Closed walks for free fermions on a sawtooth ring of five triangles

Each site has one fermion mode, and the number of particles is free. Enclose the lowest eigenvalue E₀ of
  (a) H = (−2c₁†c₂ − c₁†c₃ − c₁†c₉ − 2c₁†c₁₀ − 2c₂†c₃ − 2c₃†c₄ − c₃†c₅ − 2c₄†c₅ − 2c₅†c₆ − c₅†c₇ − 2c₆†c₇ − 2c₇†c₈ − c₇†c₉ − 2c₈†c₉ − 2c₉†c₁₀ + h.c.)
  (b) H = (−c₁†c₂ + c₁†c₃ + c₁†c₉ − c₁†c₁₀ − c₂†c₃ − c₃†c₄ + c₃†c₅ − c₄†c₅ − c₅†c₆ + c₅†c₇ − c₆†c₇ − c₇†c₈ + c₇†c₉ − c₈†c₉ − c₉†c₁₀ + h.c.) − c₁†c₁ + c₂†c₂ − c₃†c₃ + c₄†c₄ − c₅†c₅ + c₆†c₆ − c₇†c₇ + c₈†c₈ − c₉†c₉ + c₁₀†c₁₀
  (c) H = (−c₁†c₂ − c₁†c₃ − c₁†c₉ − c₁†c₁₀ − c₂†c₃ − c₃†c₄ − c₃†c₅ − c₄†c₅ − c₅†c₆ − c₅†c₇ − c₆†c₇ − c₇†c₈ − c₇†c₉ − c₈†c₉ − c₉†c₁₀ + h.c.) + 2c₂†c₂ + 2c₄†c₄ + 2c₆†c₆ + 2c₈†c₈ + 2c₁₀†c₁₀

Bounds, including intermediate ones, are rounded outwards (lower ones down, upper ones up). Percentages come from the rounded numbers as printed.

(a) Let T be the one-particle matrix. Filling its negative levels gives E₀ = (tr T − S)/2, with S = tr |T|. S is bounded through the traces of powers of T, which are sums over closed walks. Here tr T = 0. Applied to each site's unit vector, T, T² and T³ give
  site 1 (and 3, 5, 7, 9, in another order): (0, −2, −1, 0, 0, 0, 0, 0, −1, −2), (10, 2, 4, 2, 1, 0, 1, 2, 4, 2), (−16, −28, −19, −10, −9, −4, −9, −10, −19, −28)
  site 2 (and 4, 6, 8, 10): (−2, 0, −2, 0, 0, 0, 0, 0, 0, 0), (2, 8, 2, 4, 2, 0, 0, 0, 2, 4), (−28, −8, −28, −8, −10, −4, −4, −4, −10, −8)
Their squared norms add up to tr T² = 5·10 + 5·8 = 90, tr T⁴ = 5·150 + 5·112 = 1310 and tr T⁶ = 5·2924 + 5·2008 = 24660. By Hölder's inequality, √((tr T²)³/tr T⁴) ≤ S ≤ √(n tr T²) for n sites. That is √(90³/1310) ≤ S ≤ √(10·90), or 23.5900 ≤ S ≤ 30.

By the rows' sums of absolute values, every level has a size x between 0 and 6. Sum over the levels a polynomial that is nonnegative there, and whose only odd power is x:
  (2x − 5)²(6 − x)(x + 11) = −4x⁴ + 339x² − 1445x + 1650, so S ≤ (−4·1310 + 339·90 + 1650·10)/1445 = 8354/289 ≤ 28.9066
  (x² − 7x + 11)²(x² + 14x + 60) = x⁶ − 65x⁴ + 2225x² − 7546x + 7260, so S ≤ (24660 − 65·1310 + 2225·90 + 7260·10)/7546 ≤ 28.1421
Finally, E₀ = −S/2.

Hence −14.0711 ≤ E₀ ≤ −11.7950, a gap of 19% of the upper bound's depth below the spectrum's mean (at 0). Numerically (uncertified) E₀ ≈ −13.5793, so the upper bound has 78% of the slack.

(b) Here tr T = 0. Applied to each site's unit vector, T, T² and T³ give
  site 1 (and 3, 5, 7, 9): (−1, −1, 1, 0, 0, 0, 0, 0, 1, −1), (5, −1, −1, −1, 1, 0, 1, −1, −1, −1), (−5, −5, 9, −1, 0, −2, 0, −1, 9, −5)
  site 2 (and 4, 6, 8, 10): (−1, 1, −1, 0, 0, 0, 0, 0, 0, 0), (−1, 3, −1, 1, −1, 0, 0, 0, −1, 1), (−5, 5, −5, 3, −1, 1, −2, 1, −1, 3)
So tr T² = 5·5 + 5·3 = 40, tr T⁴ = 5·33 + 5·15 = 240 and tr T⁶ = 5·243 + 5·101 = 1720. By Hölder's inequality, √(40³/240) ≤ S ≤ √(10·40), or 16.3299 ≤ S ≤ 20.

Now x ≤ 5:
  (x − 2)²(5 − x)(x + 9) = −x⁴ + 57x² − 196x + 180, so S ≤ (−240 + 57·40 + 180·10)/196 = 960/49 ≤ 19.5919
  (x² − 4x + 4)²(x² + 8x + 20) = x⁶ − 20x⁴ + 240x² − 512x + 320, so S ≤ (1720 − 20·240 + 240·40 + 320·10)/512 = 1215/64 ≤ 18.9844
  x(2x − 5)²(5 − x)(8x² + 80x + 225) = −32x⁶ + 1300x⁴ − 18125x² + 28125x, so S ≥ (32·1720 − 1300·240 + 18125·40)/28125 ≥ 16.6414
Finally, E₀ = −S/2.

Hence −9.4922 ≤ E₀ ≤ −8.3207, a gap of 14% of the upper bound's depth below the spectrum's mean (at 0). Numerically E₀ ≈ −9.3422, so the upper bound has 87% of the slack.

(c) Here tr T = 10. Applied to each site's unit vector, T, T² and T³ give
  site 1 (and 3, 5, 7, 9): (0, −1, −1, 0, 0, 0, 0, 0, −1, −1), (4, −1, 1, 1, 1, 0, 1, 1, 1, −1), (0, −7, −5, 0, −3, −2, −3, 0, −5, −7)
  site 2 (and 4, 6, 8, 10): (−1, 2, −1, 0, 0, 0, 0, 0, 0, 0), (−1, 6, −1, 1, 1, 0, 0, 0, 1, 1), (−7, 14, −7, 2, 0, −1, −2, −1, 0, 2)
So tr T² = 5·4 + 5·6 = 50, tr T⁴ = 5·24 + 5·42 = 330 and tr T⁶ = 5·170 + 5·308 = 2390. By Hölder's inequality, √(50³/330) ≤ S ≤ √(10·50), or 19.4624 ≤ S ≤ 22.3607.

Now x ≤ 4:
  (x − 2)²(4 − x)(x + 8) = −x⁴ + 44x² − 144x + 128, so S ≤ (−330 + 44·50 + 128·10)/144 = 175/8 = 21.875
  (2x² − 9x + 10)²(4x² + 36x + 101) = 16x⁶ − 408x⁴ + 6141x² − 14580x + 10100, so S ≤ (16·2390 − 408·330 + 6141·50 + 10100·10)/14580 ≤ 21.3752
  x(2x − 5)²(4 − x)(36x² + 324x + 845) = −144x⁶ + 4504x⁴ − 56325x² + 84500x, so S ≥ (144·2390 − 4504·330 + 56325·50)/84500 ≥ 19.8117
Finally, E₀ = (10 − S)/2.

Hence −5.6876 ≤ E₀ ≤ −4.9058, a gap of 7.9% of the upper bound's depth below the spectrum's mean (at 5). Numerically E₀ ≈ −5.6089, so the upper bound has 90% of the slack.